A trapped atom with Weyl spin–orbit coupling

A spin-½ particle in three continuum dimensions has H = ½p² + ½r² + 0.75σ·p + ½σ·L, with Pauli matrices σ and ħ = m = 1. Enclose E, the lowest level of total angular momentum J = 5/2.

Bounds, including intermediate ones, are rounded outwards (lower ones down, upper ones up). Relative gaps and percentages come from the printed numbers.

The oscillator states (n, ℓ) in this sector have ℓ = 2 or 3, and energy 2n + ℓ + 3/2. On them σ·L = 2 and −4. The term in σ·p joins (n, 2) to (n, 3), with the squared element 0.5625(n + 7/2), and (n, 3) to (n + 1, 2), with 0.5625(n + 1). The sector is a chain with energies aᵢ and bonds bᵢ from i to i + 1:
i | n, ℓ | aᵢ | bᵢ²
0 | 0, 2 | 4.5 | 63/32
1 | 0, 3 | 2.5 | 0.5625
2 | 1, 2 | 6.5 | 81/32
3 | 1, 3 | 4.5 | 1.125
4 | 2, 2 | 8.5 | 99/32
5 | 2, 3 | 6.5 | 1.6875
6 | 3, 2 | 10.5 | 3.65625
7 | 3, 3 | 8.5 | 2.25

Cutting the chain gives upper bounds. For lower bounds, Cauchy–Schwarz trades each bond b of the tail for shifts −w and −b²/w of its two sites. If the tail then stays above ε, there are at most as many levels below ε as negative pivots dᵢ = aᵢ − ε − bᵢ²/dᵢ₊₁.

Keep 3 sites, with w alternating between 1.02 and 0.29 from b₂ on. Site 3 becomes 4.5 − 0.29 − (81/32)/1.02 ≥ 1.728, and site 4 becomes 8.5 − 1.02 − 1.125/0.29 ≥ 3.600. Every two sites these rise by 1.4 and 0.060. At ε = 1.659:
  d₂ = 4.841 − 1.02 ≈ 3.821
  d₁ = 0.841 − 0.5625/3.821 ≈ 0.69379
  d₀ = 2.841 − (63/32)/0.69379 ≈ 0.0033
With no negative pivots, E ≥ 1.659. The plain cut at ε = 1.685 has
  d₂ = 4.815
  d₁ = 0.815 − 0.5625/4.815 ≈ 0.69818
  d₀ = 2.815 − (63/32)/0.69818 ≈ −0.0048
With one negative pivot, E ≤ 1.685.

Keep 6 sites, with w alternating between 0.29 and 0.56 from b₅ on. Site 6 becomes 10.5 − 0.56 − 1.6875/0.29 ≥ 4.121034, and site 7 becomes 8.5 − 0.29 − 3.65625/0.56 ≥ 1.680982. Every two sites these rise by 0.060 and 1.0. At ε = 1.661607:
  d₅ = 4.838393 − 0.29 ≈ 4.5484
  d₄ = 6.838393 − (99/32)/4.5484 ≈ 6.1582
  d₃ = 2.838393 − 1.125/6.1582 ≈ 2.65571
  d₂ = 4.838393 − (81/32)/2.65571 ≈ 3.885258
  d₁ = 0.838393 − 0.5625/3.885258 ≈ 0.69361497
  d₀ = 2.838393 − (63/32)/0.69361497 ≈ 0.0000027
With no negative pivots, E ≥ 1.661607. The plain cut at ε = 1.661620 has
  d₅ = 4.83838
  d₄ = 6.83838 − (99/32)/4.83838 ≈ 6.19896143
  d₃ = 2.83838 − 1.125/6.19896143 ≈ 2.656897987
  d₂ = 4.83838 − (81/32)/2.656897987 ≈ 3.88567123
  d₁ = 0.83838 − 0.5625/3.88567123 ≈ 0.693617367
  d₀ = 2.83838 − (63/32)/0.693617367 ≈ −0.00000049
With one negative pivot, E ≤ 1.661620.

In exact arithmetic, with gaps relative to the oscillator energy 1:
sites | first w | lower | upper | relative gap | seconds
1 | 3 | 1.4 | 4.6 | 3.2 | 0.03
2 | 0.29 | 1.54 | 1.78 | 0.24 | 0.04
3 | 1.02 | 1.659 | 1.685 | 0.026 | 0.04
4 | 0.29 | 1.6604 | 1.6634 | 0.0030 | 0.04
5 | 0.7 | 1.66160 | 1.66180 | 2.0e-4 | 0.04
6 | 0.29 | 1.661607 | 1.661620 | 1.3e-5 | 0.04
8 | 0.29 | 1.661611376 | 1.661611403 | 2.7e-8 | 0.03

The eigenstate's weights on sites 0 to 5 are about 0.1886, 0.7719, 0.0288, 0.0103, 3.0e-4 and 4.4e-5 (uncertified). Second-order perturbation theory from site 1 gives 2.5 − (63/32)/2 − 0.5625/4 ≈ 1.375, which is below the best lower bound by 29% of 1.

The lowest level at four values of J:
J | without σ·p | lower | upper
1/2 | 1.5 | 0.46371 | 0.46372
3/2 | 2 | 1.08787 | 1.08788
5/2 | 2.5 | 1.66161 | 1.66162
7/2 | 3 | 2.21015 | 2.21016
Of these, J = 1/2 is the lowest.